An exciton in a spherical nanocrystal with an ionized acceptor

An electron (1) and a hole (2) have the mass ratio m₂/m₁ = 1.5. In excitonic units, without image forces, H = −0.3∇₁² − 0.2∇₂² + 1/r₁ − 1/r₂ − 1/r₁₂, in the continuum ball r < 1.5, with ψ = 0 at its wall. Enclose E, the lowest L = 0 level.

Bounds are rounded outwards (lower ones, floors and orbital energies down, and upper ones and Ritz values up). Gaps and differences come from the printed numbers.

With T₁ and T₂ the kinetic terms, 0.6T₁ + 0.03T₂ − 1/r₁₂ is hydrogen-like with 1/μ = 0.372, so it's at least −μ/2 ≥ −1.345. The rest, with 0.4T₁ and 0.97T₂, has independent particles. Their orbitals, bounded by local energies and named as in hydrogen, put floors under the first levels. The last column is an estimate from above, from the largest basis below.
level | orbitals | their energies | floor | Ritz value
1 | 1s 1s | 1.887, −1.236 | −0.694 | 0.235
2 | 2p 2p | 2.243, 0.443 | 1.341 | 2.687
3 | 2s 1s | 3.959, −1.236 | 1.378 | 3.308
4 | 1s 2s | 1.887, 1.234 | 1.776 | 4.531
5 | 3d 3d | 2.833, 1.753 | 3.241 | 5.927
Given a floor ρ under level 2, Temple's inequality is E ≥ ⟨H⟩ − variance/(ρ − ⟨H⟩) for ⟨H⟩ < ρ. Lehmann's method optimizes it, and can use any later floor that exceeds the previous level's Ritz value, as at level 2.

Let x₁, x₂ and x₁₂ be the distances in units of the radius. Trial functions are (1 − x₁)(1 − x₂) times a polynomial Q in them.
Q = 1 has, in the unit ball, ⟨−½∇₁²⟩ = 5, ⟨−½∇₂²⟩ = 5, ⟨1/x₁⟩ = 5/2, ⟨1/x₂⟩ = 5/2 and ⟨1/x₁₂⟩ = 25/14. In H these count 4/15, 8/45, 2/3, −2/3 and −2/3 times. So ⟨H⟩ ≈ 1.3333 + 0.8889 + 1.6667 − 1.6667 − 1.1905, and E ≤ 1.032. With variance 4.920, Temple subtracts 4.920/0.3093: E ≥ −14.9, which is weaker than level 1's floor.
Q = 3 + 2x₁ − 3x₂ − x₁₂ has ⟨−½∇₁²⟩ = 28215/5297, ⟨−½∇₂²⟩ = 74415/10594, ⟨1/x₁⟩ = 11633/5297, ⟨1/x₂⟩ = 18203/5297 and ⟨1/x₁₂⟩ = 10936/5297. So ⟨H⟩ ≈ 1.4204 + 1.2488 + 1.4641 − 2.2910 − 1.3764, and E ≤ 0.466. With variance 2.930, Temple subtracts 2.930/0.8751: E ≥ −2.89, which is weaker than level 1's floor.
Q = −7 − 9x₁ + 13x₂ + 5x₁₂ + 3x₁² + 5x₁x₂ − 8x₂² + 2x₁x₁₂ − 2x₂x₁₂ − 2x₁₂² has ⟨−½∇₁²⟩ ≈ 5.18479, ⟨−½∇₂²⟩ ≈ 9.07772, ⟨1/x₁⟩ ≈ 2.30587, ⟨1/x₂⟩ ≈ 4.08305 and ⟨1/x₁₂⟩ ≈ 2.30997. So ⟨H⟩ ≈ 1.3826 + 1.6138 + 1.5372 − 2.7220 − 1.5400, and E ≤ 0.272. With variance 0.8631, Temple subtracts 0.8631/1.069: E ≥ −0.536.

All Q up to a given degree, with gaps relative to ⟨1/r₁₂⟩ ≈ 1.54:
degree | functions | level whose floor is used | Lehmann lower | Ritz upper | relative gap | seconds, given the integrals
0 | 1 | 2 | −15 | 1.04 | 10 | 0.007
1 | 4 | 2 | −2.4 | 0.46 | 1.9 | 0.009
2 | 10 | 2 | −0.38 | 0.266 | 0.42 | 0.007
3 | 20 | 2 | 0.142 | 0.2380 | 0.062 | 0.007
4 | 35 | 2 | 0.2259 | 0.23517 | 0.0060 | 0.01
5 | 56 | 2 | 0.2338 | 0.234971 | 7.6e-4 | 0.01
7 | 120 | 2 | 0.234885 | 0.2349526 | 4.4e-5 | 0.02
9 | 220 | 2 | 0.2349426 | 0.2349521 | 6.2e-6 | 0.04
The first of these printed bounds to beat the floor −0.694 is at degree 2.

At degree 5, keeping only some powers of x₁₂, with the best Ritz value standing for E:
powers | functions | Lehmann | Ritz | E − Lehmann | Ritz − E
0 only | 21 | −0.30 | 0.324 | 0.53 | 0.089
0, 2, 4 | 34 | −0.24 | 0.256 | 0.47 | 0.021
0, 1 | 36 | 0.07 | 0.2434 | 0.16 | 0.0084

The best function's kinetic energies are 1.402 and 1.683, and the central charge contributes 1.493 and −2.804 (uncertified). As the radius varies:
radius | lower | upper
0.9 | 3.39164 | 3.39166
1.2 | 1.19627 | 1.19628
1.5 | 0.23494 | 0.23496
1.8 | −0.26104 | −0.26101
So E changes sign between 1.5 and 1.8.